A Landau-level droplet of twelve bosons at L = 41 with Gaussian repulsion: bounds from smaller clusters

Twelve bosons in the plane are restricted to one Landau level, with orbitals of angular momentum 0, 1, 2, … and total angular momentum L = 41, which leaves 27,156 states. A pair of relative angular momentum m (even) has the energy V_m = (1/2)^m, as for a Gaussian potential in the lowest level. Bound the least interaction energy E.

Bounds are rounded outwards (lower ones down, upper ones up), the certificate's constant down, and the first term of each S(x) up. Gaps come from the printed numbers.

The energy is Σ V_m n_m, where n_m ≥ 0 is the mean number of pairs with that m, so conditions on the n_m bound it from below. The m of the 66 pairs sum to 12/2 times the part of L that isn't in the centre of mass, so Σ m n_m ≤ 12·41/2 = 246, a mean m ≤ 41/11. The optimum, on the convex hull of V_m, is n₂ = 9 and n₄ = 57, with V₂ = 0.25 and V₄ = 1/16, so E ≥ 9·0.25 + 57·(1/16) → 5.81.

The guiding-centre structure factor at wave number √x is a mean square. Averaged over directions, that says S(x) = 6 exp(x/2) + Σ n_m L_m(x) ≥ 0, with Laguerre's L_m. With the first term rounded up, that optimum has S(0.8) ≈ 8.96 + 9·(−0.280) + 57·(−0.604) ≈ −28.0. Imposing it at 19 points up to x = 5 gives 16.15, at n₀ ≈ 7.63, n₂ ≈ 32.16, n₄ ≈ 6.05, n₆ ≈ 1.88 and n₈ ≈ 18.27 (rounded afterwards). The rounded certificate is V_m ≥ 0.5399 − 0.0607 m + 0.327 L_m(0.8) + 0.104 L_m(1) + 0.0289 L_m(2.5) for m = 0, 2, …, 40, so E ≥ 66·0.5399 − 0.0607·246 − 0.327·8.96 − 0.104·9.9 − 0.0289·20.95 ≥ 16.13. The unrounded certificate, which isn't printed, proves the stronger 16.15.

Clusters give another bound. Let e_k(M) be the least energy of k particles with angular momentum M. Any k of the twelve have the same energy per pair as the whole, and a mean internal M ≤ 41(k − 1)/11, so the lower convex hull of e_k over all M ≤ 41 bounds that energy. Only M near the mean are listed, but the hull also takes in the others, bounded by diagonalization or by the hull for k − 1.
k = 3, mean M ≤ 82/11: for M = 3 to 12, e₃ ≥ 1.3125, 1.3125, 1.1367, 0.5093, 0.5093, 0.4545, 0.2174, 0.2174, 0.2174, 0.0867. The hull rests on M = 6 and 9, so E ≥ (66/3)·[(17/33)·0.5093 + (16/33)·0.2174] ≥ 8.09.
k = 4, mean M ≤ 123/11: for M = 7 to 16, e₄ ≥ 2.1029, 1.6146, 1.6146, 1.5104, 1.3657, 0.7952, 0.7952, 0.7543, 0.6461, 0.4483. The hull rests on M = 8 and 12, so E ≥ (66/6)·[(9/44)·1.6146 + (35/44)·0.7952] ≥ 10.59.
k = 5, mean M ≤ 164/11: for M = 10 to 19, e₅ ≥ 3.2006, 3.2006, 2.661, 2.5401, 2.3853, 1.9481, 1.891, 1.864, 1.753, 1.6504. The hull rests on M = 12 and 15, so E ≥ (66/10)·[(1/33)·2.661 + (32/33)·1.9481] ≥ 13.00.
k = 6, mean M ≤ 205/11: for M = 14 to 23, e₆ ≥ 4.6537, 4.2046, 4.024, 3.9121, 3.51, 3.4744, 2.9852, 2.939, 2.8317, 2.6954. The hull rests on M = 15 and 20, so E ≥ (66/15)·[(3/11)·4.2046 + (8/11)·2.9852] ≥ 14.59.

From above, the best single configuration, in the orbitals 0³ 4⁸ 9¹ (exponents are occupations), has n₀, n₂, …, n₁₄ ≈ 15.06, 23.44, 10.06, 6.41, 7.85, 0.49, 2.69, 0 and, from all its unrounded n_m, E ≤ 21.69. Diagonalization gives 11.66, 21.84, 13.08, 8.25, 6.95, 3.10, 0.89, 0.21 and E ≤ 18.11.
bound | largest matrix | E ≥ | gap/18.11 | time
pairs | 1 | 5.81 | 68% | –
pairs and S(x) | 1 | 16.15 | 11% | 10 ms
k = 3 | 19 | 8.09 | 55% | 10 ms
k = 4 | 64 | 10.59 | 42% | 20 ms
k = 5 | 221 | 13.00 | 28% | 60 ms
k = 6 | 1206 | 14.59 | 19% | 2 s

For L = 38 to 43, the best of these methods, rerun at each L, put E in [17.52, 19.19], [17.02, 18.79], [16.52, 18.22], [16.15, 18.11], [15.80, 17.58], [15.45, 17.30].